The vorticity at which a superconducting disc nucleates in a non-uniform field

The linearized Ginzburg–Landau operator H = (−i∇ − A)² − 16r² acts on the continuum disc r < 1, with ∂ψ/∂r = 0 at r = 1. The field is B = 14 − 16r², plus a line of 2/3 flux quanta at the centre, where ψ vanishes, so A_φ = (2/3)/r + 7r − 4r³. Which angular factor e^(imφ) has the lowest level E, and what is E?

Bounds, including those on the potential, are rounded outwards (lower ones down, upper ones up). Gaps come from the printed numbers.

The enclosed flux is Φ = 2/3 + 7r² − 4r⁴ quanta, and sector m has the potential (m − Φ)²/r² − 16r². Since 2/3 ≤ Φ ≤ 179/48, any m < 0 or m > 4 has a higher potential everywhere than the nearer of those two, and can't be lowest. Put x = r² and write the radial function as r^|m − 2/3| f(x). For f > 0 obeying the boundary conditions, a sector's lowest level lies within the range of Hf/f (Barta). When its numerator and denominator are expanded in x^j(1 − x)^(n − j), with n the larger degree, Hf/f is a weighted mean of the ratios of their coefficients. Numerical solutions suggest separating the sectors at −7.1.

The potential alone exceeds −2.6 for m = 0.

m = 3: Hf = [−12x f″ − 40f′ − (98 − 155x + 168x² − 48x³)f]/3, with f′(1) = −(7/6)f(1).
  f = 21 − 38x + 52x² − 49x³ + 27x⁴ − 8x⁵ + x⁶, f′ = −38 + 104x − 147x² + 108x³ − 40x⁴ + 6x⁵,
  Hf/f = (−538 + 1571x − 5106x² + 12046x³ − 17281x⁴ + 15097x⁵ − 8226x⁶ + 2795x⁷ − 552x⁸ + 48x⁹)/(63 − 114x + 156x² − 147x³ + 81x⁴ − 24x⁵ + 3x⁶).
The ratios are −538/63 ≈ −8.54, −3271/453 ≈ −7.22, −11906/1512 ≈ −7.87, −24900/3045 ≈ −8.18, −32043/4029 ≈ −7.95, −27146/3594 ≈ −7.55, −15654/2145 ≈ −7.30, −6027/822 ≈ −7.33, −1397/183 ≈ −7.63, −146/18 ≈ −8.11, all below −7.1.

m = 1: Hf = [−12x f″ − 16f′ − (14 − 107x + 168x² − 48x³)f]/3, with f′(1) = −(1/6)f(1).
  f = 6 + x − x², f′ = 1 − 2x,
  Hf/f = (−100 + 684x − 887x² + 13x³ + 216x⁴ − 48x⁵)/(18 + 3x − 3x²).
The ratios are −100/18 ≈ −5.56, 184/93 ≈ 1.98, 849/189 ≈ 4.49, 456/189 ≈ 2.41, −183/93 ≈ −1.97, −122/18 ≈ −6.78, all above −7.1.

m = 2: Hf = [−12x f″ − 28f′ − (56 − 131x + 168x² − 48x³)f]/3, with f′(1) = −(2/3)f(1).
  f = 6 − 8x + 11x² − 8x³ + 2x⁴, f′ = −8 + 22x − 24x² + 8x³,
  Hf/f = (−112 + 354x − 1424x² + 3009x³ − 3392x⁴ + 2134x⁵ − 720x⁶ + 96x⁷)/(18 − 24x + 33x² − 24x³ + 6x⁴).
The ratios are −112/18 ≈ −6.22, −430/102 ≈ −4.22, −1652/267 ≈ −6.19, −2721/411 ≈ −6.62, −2436/390 ≈ −6.25, −1270/222 ≈ −5.72, −372/69 ≈ −5.39, −55/9 ≈ −6.11, all above −7.1.

m = 4: Hf = [−12x f″ − 52f′ − (140 − 179x + 168x² − 48x³)f]/3, with f′(1) = −(5/3)f(1).
  f = 71 − 163x + 247x² − 287x³ + 246x⁴ − 147x⁵ + 54x⁶ − 9x⁷, f′ = −163 + 494x − 861x² + 984x³ − 735x⁴ + 324x⁵ − 63x⁶,
  Hf/f = (−1464 + 3913x − 10249x² + 28593x³ − 61633x⁴ + 88398x⁵ − 81165x⁶ + 47430x⁷ − 17739x⁸ + 4104x⁹ − 432x¹⁰)/(213 − 489x + 741x² − 861x³ + 738x⁴ − 441x⁵ + 162x⁶ − 27x⁷).
The ratios are −1464/213 ≈ −6.87, −10727/1641 ≈ −6.54, −40912/5925 ≈ −6.90, −88211/13023 ≈ −6.77, −127202/19113 ≈ −6.66, −130781/19464 ≈ −6.72, −94747/13878 ≈ −6.83, −46087/6816 ≈ −6.76, −14485/2199 ≈ −6.59, −2816/420 ≈ −6.70, −244/36 ≈ −6.78, all above −7.1.

So the ground state has m = 3. Polynomials fitted to flatten Hf/f about the numerical energies, checked exactly, for it and for m = 4, which lies about 0.969 higher:
degree | E ≥ | E ≤ | m = 4 level ≥ | ≤ | E's gap/splitting | seconds
3 | −11.3 | −5.1 | −14 | −2 | 6.4 | 0.01
4 | −8.6 | −7.0 | −8.3 | −5.5 | 1.7 | 0.02
6 | −7.736 | −7.658 | −6.80 | −6.66 | 0.080 | 0.02
8 | −7.6974 | −7.6950 | −6.7298 | −6.7254 | 0.0025 | 0.03
11 | −7.6961989 | −7.6961909 | −6.727563 | −6.727548 | 8.3e-6 | 0.05

The candidate sectors' lowest levels are about 8.886 (m = 0), −0.948 (m = 1), −5.877 (m = 2), −7.6962 (m = 3) and −6.7276 (m = 4).

The lowest sector as B is scaled, with the flux line fixed:
factor | m | lower | upper
0.3 | 1 | −8.6580 | −8.6579
0.55 | 2 | −8.3932 | −8.3931
0.85 | 3 | −7.8438 | −7.8437
1 | 3 | −7.6962 | −7.6961
1.1 | 3 | −7.3300 | −7.3299